Stretching zero-point energy of 1,1-dibromo-1,2-difluoroethane

Consider the 7 bonds of 1,1-dibromo-1,2-difluoroethane (SMILES FCC(F)(Br)Br), with the dihedral F–C–C–F near 60°, leaving out all other motion: 1 is C–Br (1.971 Å, a = 1.59 Å⁻¹); 2 is C–C (1.526 Å, a = 1.82 Å⁻¹); 3 is C–F (1.367 Å, a = 2.02 Å⁻¹); 4 is C–F (1.341 Å, a = 2.13 Å⁻¹); 5 is C–Br (1.960 Å, a = 1.59 Å⁻¹); 6 is C–H (1.101 Å, a = 1.93 Å⁻¹); 7 is C–H (1.104 Å, a = 1.94 Å⁻¹). With Δrᵢ a bond's extension and aᵢ its Morse parameter, let xᵢ = aᵢΔrᵢ ∈ ℝ, pᵢ = −i∂/∂xᵢ and yᵢ = 1 − exp(−xᵢ). Wilson's kinetic matrix and B3LYP/def2-SVP force constants, rounded and without couplings under 0.4%, give symmetric matrices g and f. In cm⁻¹, H = p·gp + y·fy, with

p·gp = 4.09(p₁² + p₅²) + 9.31p₂² + 9.35p₃² + 10.4p₄² + 67.5p₆² + 68.2p₇² − 2.5(p₁p₂ + p₁p₅) − 3(p₁p₄ + p₂p₅ + p₂p₇ + p₄p₅) − 3.6(p₂p₃ + p₆p₇) − 3.8(p₂p₄ + p₃p₆) − 3.3p₂p₆ − 3.7p₃p₇,
y·fy = 23500y₁² + 32800y₂² + 38100y₃² + 34300y₄² + 24600y₅² + 36100y₆² + 35000y₇² + 2900y₁y₂ + 560y₁y₃ + 7900(y₁y₄ + y₄y₅) + 6500y₁y₅ + 5500y₂y₃ + 4300y₂y₄ + 3300y₂y₅ + 310y₂y₆ + 730y₂y₇ + 680y₃y₄ + 510y₃y₅ + 2700y₃y₆ + 2800y₃y₇ + 370y₆y₇.

Bound its lowest eigenvalue E. All claims are about this model, not about experiment.

Bounds, including any figure marked "at least", are rounded outwards (lower ones down, upper ones up); within lower bounds, ε and d·η/2 are rounded up, and the bonds' energies down. The percentages below come from the printed numbers.

Uncoupled, each bond would be a Morse oscillator with energy √(gᵢᵢfᵢᵢ) − gᵢᵢ/4, in all 309.002 + 550.274 + 594.517 + 594.660 + 316.175 + 1544.134 + 1527.942 = 5436.704. Since |2gᵢⱼpᵢpⱼ| ≤ ε(gᵢᵢpᵢ² + gⱼⱼpⱼ²) for ε = |gᵢⱼ|/√(gᵢᵢgⱼⱼ), and likewise for f, paying for the cross terms leaves the shares (0.261, 0.04, 0.657, 0.346, 0.22, 0.831, 0.839) of the gᵢᵢ and (0.661, 0.729, 0.817, 0.649, 0.66, 0.952, 0.944) of the fᵢᵢ. So E ≥ 128.5 + 94.27 + 435.74 + 282.12 + 120.64 + 1374.4 + 1360.66 = 3796.33, and with one quantum in bond 2 the next level is at least 3984.31.

Completing a square with any vector field F(x) gives p·gp ≥ div F − F·g⁻¹F. Take F = N(y − η) for a matrix N with diagonal d, so that div F = Σdᵢ(1 − yᵢ), and put η = f⁻¹d/2. What remains is a quadratic form, and

E ≥ tr N − d·η/2 whenever f − Nᵀg⁻¹N ⪰ 0.

For N = diag(156.1, 273.7, 486.7, 393.4, 153.8, 1464.9, 1457.9) that matrix has the pivots 14400, 20100, 10600, 10900, 13200, 2370, 6.44, and E ≥ 4386.5 − 32.42. The choice N = √(gf) makes the matrix vanish. Its trace is half the sum of the harmonic frequencies 430.6, 666.0, 1019.9, 1176.4, 1242.6, 3065.8, 3142.4, which before their rounding is at least 5371.85. It has d = (281.98, 530.51, 587.39, 581.27, 287.28, 1559.71, 1543.71) and η = (0.00382, 0.00645, 0.00558, 0.00715, 0.00370, 0.0213, 0.0217), whose unrounded values give d·η/2 ≤ 39.79.

From above, take the product of exp(−bᵢ(1 − mᵢ)xᵢ + bᵢyᵢ), with b = (75.8, 59.36, 63.83, 57.43, 77.55, 23.13, 22.65) and means ⟨y⟩ = m = (0.00431, 0.00673, 0.00567, 0.00725, 0.0042, 0.0213, 0.0217). Its energy is 2699.53 (kinetic) + 2699.53 (variances) + 40.49 (m·fm). Ritz's method multiplies it by polynomials in y. Each distance below is to the best opposite bound, 5332.06 or 5332.49, relative to the anharmonic correction 39.79.

method | bound | distance | time
N diagonal | ≥ 4354.08 | 2460% | 50 ms
N on bonds that meet (31 entries) | ≥ 5323.6 | 22% | 70 ms
N full (49 entries) | ≥ 5332.06 | 1.1% | 30 ms
degree 0 (1 function) | ≤ 5439.6 | 270% | 60 ms
degree 2 (36 functions) | ≤ 5347.5 | 39% | 50 ms
degree 4 (330 functions) | ≤ 5334.9 | 7.1% | 80 ms
degree 6 (1716 functions) | ≤ 5332.85 | 2.0% | 200 ms
degree 8 (6435 functions) | ≤ 5332.49 | 1.1% | 600 ms

Temple's inequality cannot start, since 3984.31 is 1350 below the trial energy. So 5332.06 ≤ E ≤ 5332.49 for 1,1-dibromo-1,2-difluoroethane, and the uncoupled value is too high by at least 100.

Forcing some entries of N to zero, and maximizing its trace again, shows what the 5 kinds of pair with the largest |NᵢⱼNⱼᵢ| are worth; the loss is the fall in the lower bound. Couplings are relative to the geometric mean of the diagonal, and the correlation of the y's is the Ritz state's.

pairs | bonds | in g | in f | correlation | loss
(2,5) | C–C, C–Br | −0.243 | 0.058 | −0.156 | 96
(1,5) | C–Br, C–Br | −0.306 | 0.135 | −0.246 | 86
(2,4) | C–C, C–F | −0.193 | 0.064 | −0.124 | 83
(1,2) | C–Br, C–C | −0.203 | 0.052 | −0.132 | 82
(2,3) | C–C, C–F | −0.193 | 0.078 | −0.139 | 58

For other masses, recalculate the full N, and the Ritz value at degree 8 with b and m adapted to the new g. A deuteron on bond 6 makes g₆₆ = 36.37 and 4922.03 ≤ E ≤ 4922.46. A deuteron on bond 7 makes g₇₇ = 36.75 and 4926.59 ≤ E ≤ 4927.02. In this model deuterium therefore prefers bond 6 (C–H), by at least 4.1 cm⁻¹.

Gaps and ratios use the printed bounds unless stated. Intermediate decimals and uncertified values are each rounded from full precision. The final lower bound is that of the full N, kept to eight decimals.